Building the Kantorovich potential of six electrons on 11 sites of a triangular lattice

A finite lattice model has six electrons, at most one per site. Along two unit vectors at 60°, the sites are A (3,0), B (1,1), C (2,1), D (3,1), E (1,2), F (2,2), G (3,2), H (0,3), J (1,3), K (3,3), L (0,4):

     A
  B C D
   E F G
  H J   K
   L

The Coulomb pair energy 120/r is rounded to w = 120, 69, 60, 45, 40, 35, 33 at squared distances r² = 1, 3, 4, 7, 9, 12, 13. The mean occupations are ρ = A 0.2, B 0.6, C 0.6, D 0.4, E 0.8, F 0.8, G 0.4, H 0.8, J 0.8, K 0.2, L 0.4. A plan is a mixture of configurations (lists of occupied sites) with these means, and V is the least mean repulsion of any plan. No quantum state with these occupations has less.

The pair energies are
   B   C   D   E   F   G   H   J   K   L
A 69 120 120  60  69  60  40  45  40  33
B    120  60 120  69  45  69  60  35  45
C        120 120 120  69  60  69  45  45
D             69 120 120  45  60  60  40
E                120  60 120 120  45  69
F                    120  69 120  69  60
G                         45  69 120  45
H                            120  40 120
J                                 60 120
K                                     45

Given any potential u on the sites, call a configuration's repulsion minus its sum of u its net energy. If c is the lowest of the 462 net energies, averaging gives V ≥ c + Σ u_i ρ_i. Start from the potential of ρ less the one unit of charge nearest the site (its own first), rounded: u = A 282, B 359, C 446, D 371, E 508, F 484, G 334, H 401, J 462, K 242, L 327. The lowest is CDEHJK, with c = 1153 − 446 − 371 − 508 − 401 − 462 − 242 = −1277, so V ≥ −1277 + 2484.6 = 1207.6.

If every lowest configuration has at most k electrons in a set S, but ρ(S) > k, raising u on S by δ gains δ(ρ(S) − k), until a fuller configuration ties. Each step scans many sets for an S with a large gain. It lists the configurations that are lowest, then one that ties with them soonest and its present net energy.
1. S = EFGJ has ρ = 2.8 but gets 2 from CDEHJK. BCFGHJ has 3 there, at 1224 − 359 − 446 − 484 − 334 − 401 − 462 = −1262, so δ = 15. Now u = (282, 359, 446, 371, 523, 499, 349, 401, 477, 242, 327), c = −1307, V ≥ 1219.6.
2. S = ABCDEFH has ρ = 4.2 but gets 4 from BCFGHJ, CDEHJK. BDEFHJ has 5 there, at 1341 − 359 − 371 − 523 − 499 − 401 − 477 = −1289, so δ = 18. Now u = (300, 377, 464, 389, 541, 517, 349, 419, 477, 242, 327), c = −1379, V ≥ 1223.2.
3. S = AL has ρ = 0.6 but gets none from BCFGHJ, BDEFHJ, CDEHJK. BDEFJL has 1 there, at 1252 − 377 − 389 − 541 − 517 − 477 − 327 = −1376, so δ = 3. Now u = (303, 377, 464, 389, 541, 517, 349, 419, 477, 242, 330), c = −1379, V ≥ 1225.
4. S = ABCEFHJKL has ρ = 5.2 but gets 5 from BCFGHJ, BDEFHJ, BDEFJL, CDEHJK. BCFHJK has 6 there, at 1125 − 377 − 464 − 517 − 419 − 477 − 242 = −1371, so δ = 8. Now u = (311, 385, 472, 389, 549, 525, 349, 427, 485, 250, 338), c = −1419, V ≥ 1226.6.
5. S = A has ρ = 0.2 but gets none from BCFGHJ, BCFHJK, BDEFHJ, BDEFJL, CDEHJK. ACEGHJ has 1 there, at 1177 − 311 − 472 − 549 − 349 − 427 − 485 = −1416, so δ = 3. Now u = (314, 385, 472, 389, 549, 525, 349, 427, 485, 250, 338), c = −1419, V ≥ 1227.2.
6. S = HL has ρ = 1.2 but gets 1 from ACEGHJ, BCFGHJ, BCFHJK, BDEFHJ, BDEFJL, CDEHJK. BDEFHL has 2 there, at 1195 − 385 − 389 − 549 − 525 − 427 − 338 = −1418, so δ = 1. Now u = (314, 385, 472, 389, 549, 525, 349, 428, 485, 250, 339), c = −1420, V ≥ 1227.4.

The lowest configurations can now be mixed into ρ, and such a plan attains the bound:
probability | configuration | repulsion | sum of u
0.2 | ACEGHJ | 1177 | 2597
0.2 | BCFHJK | 1125 | 2545
0.2 | BDEFHJ | 1341 | 2761
0.2 | BDEFJL | 1252 | 2672
0.2 | CEFGHL | 1242 | 2662
Hence V = 0.2·1177 + 0.2·1125 + 0.2·1341 + 0.2·1252 + 0.2·1242 = 1227.4, which is 142.32 below the mean field, Σ_{i<j} w_ij ρ_i ρ_j = 1369.72. Relative to that 142.32, the gap was 14% initially, 5.5% after step 1, 1.7% after step 3 and 0.14% after step 5.